Zero-point energy of ⁹Be¹⁴N from local energies

The ⁴Σ⁻ state of ⁹Be¹⁴N, not rotating and with electron spin ignored, is modelled in cm⁻¹ on the whole line by

H = −17.71 d²/dx² + V, V = 11860y² + 2700y³ + 700y⁴, y = 1 − e⁻ˣ < 1.

Here x = 2.4(r − 1.618) for a bond length r in Å, and the reduced mass 5.4832 u gives the kinetic coefficient K = 17.71. V was fitted to CCSD(T)/def2-TZVPP energies from 1.34 to 2.15 Å (rms error 20 cm⁻¹ about its unrounded minimum) and made to keep a single well outside that range; the rounded numbers define H.

Enclose the lowest eigenvalue E₀, and test the spectroscopic formulas for ⁹Be¹⁴N against it. All claims are about this model, not about experiment.

Bounds, including any figure marked "at least", are rounded outwards (lower ones down, upper ones up). Slacks and percentages come from the printed numbers.

Expanding, V = 11860(x² − 0.7723x³ + 0.3009x⁴ + …). Perturbation theory then gives levels Y₀₀ + ωₑ(v + ½) − ωₑxₑ(v + ½)², with ωₑ = 2√(17.71·11860) = 916.60373, ωₑxₑ = 11.81539 and Dunham's constant Y₀₀ = −0.31278.

A Morse curve D(y − η)² has levels (2v + 1)√(KD)(1 − η) − K(v + ½)². With D = 9325 and η = −0.0071, V minus that curve is about −0.4701 − 132.4y + 2535y² + 2700y³ + 700y⁴, which is at least −2.16 (lowest at y = 0.025). So

E₀ ≥ √(17.71·9325)·1.0071 − 17.71/4 − 2.16 ≥ 402.6.

For A = d/dx + W(y), H = K A†A + U with U = V − KW² + K(1 − y)dW/dy, so E₀ ≥ min U. A linear W repeats the Morse comparison. A term wy² in W would cancel the 2700y³ at w ≈ 2.95, and keeps U bounded below for |w| < √(700/17.71) = 6.29. Take

W = −0.38607 + 25.83y + 2.935y²,
U ≈ 454.81 − 0.2767y − 19.74y² + 14.77y³ + 547.4y⁴.

U has minima 454.631 at y = −0.141 and 454.629 at y = 0.128, so E₀ ≥ 454.62. That removes 99% of the Morse bound's slack. It is still 0.42 under the best upper bound below, 455.044114. In an uncertified grid solution the discarded K⟨A†A⟩ accounts for 0.0013 cm⁻¹, and the rest is the mean of U above the bound.

From above, take φ = exp(−25.57x − 25.9e⁻ˣ). Integrating by parts, 51.8⟨yⁿ⁺¹⟩ = (0.66 − n)⟨yⁿ⟩ + n⟨yⁿ⁻¹⟩, so ⟨y⟩ = 0.01274, ⟨y²⟩ = 0.0192214, ⟨y³⟩ = −5.29×10⁻⁶ and ⟨y⁴⟩ = 0.00111. The kinetic energy is 17.71·25.57/2, and

E₀ ≤ ⟨H⟩ ≈ 226.422 + 227.966 − 0.014 + 0.779, at most 455.16.

The local energy Hφ/φ ≈ 456.76 − 156y − 20.05y² + 2700y³ + 700y⁴ has variance σ² = 308.50. Also V ≥ 9460(y + 0.021)² − 20, which puts E₁ above 1193. Temple's inequality, E₀ ≥ ⟨H⟩ − σ²/(E₁ − ⟨H⟩), then lowers ⟨H⟩ by 308.50/(1193 − 455.16) ≈ 0.418, to E₀ ≥ 454.73.

Now multiply φ by a polynomial F(y). Any positive ψ gives Barta's bound E₀ ≥ min Hψ/ψ, which is the factorization with W = −ψ′/ψ; a linear program chooses F for it. Temple's bound uses the F of lowest energy (Ritz's). Each slack is the distance below 455.044114, relative to the anharmonic shift |E₀ − ωₑ/2| = 3.26.

degree ≤ | Barta | slack | Temple | slack | Ritz (upper) | time
0 | −15601.2 | 493000% | 454.73 | 9.6% | 455.16 | 300 ms
2 | −4627.7 | 156000% | 454.78 | 8.1% | 455.15 | 500 ms
4 | 297.6 | 4830% | 455.0406 | 0.11% | 455.04473 | 500 ms
6 | 454.70 | 11% | 455.044103 | 0.00034% | 455.044115 | 600 ms
8 | 455.022 | 0.68% | 455.044111 | 9.2×10⁻⁵% | 455.044114 | 1.6 s

Barta's certificate for degree ≤ 6 is F = 1 + 0.05738y + 0.0659y² − 0.942y³ − 0.876y⁴ − 0.31y⁵ + 1.01y⁶. Its local energy dips to 3872 at y = −2.568, 454.731 at y = −0.325, 454.706 at y = −0.054 and 454.705 at y = 0.173, while φ has an rms width of 0.14 in y. Sturm's theorem shows that neither F nor (H − 454.7)(Fφ)/φ has a root with y ≤ 1.

Barta's bound passes Temple's for φ alone at degree 8. For ⁹Be¹⁴N the best enclosure is 455.044111 ≤ E₀ ≤ 455.044114 cm⁻¹. Hence ωₑ/2 = 458.30 is too high by at least 3.2, ωₑ/2 − ωₑxₑ/4 = 455.348 is too high by at least 0.30 and ωₑ/2 − ωₑxₑ/4 + Y₀₀ = 455.03524 is too low by at least 0.0088.

Gaps and ratios use the printed bounds unless stated. Intermediate decimals and uncertified values are each rounded from full precision. The final lower bound is the table's at degree 8, and the worked certificates are lower rungs.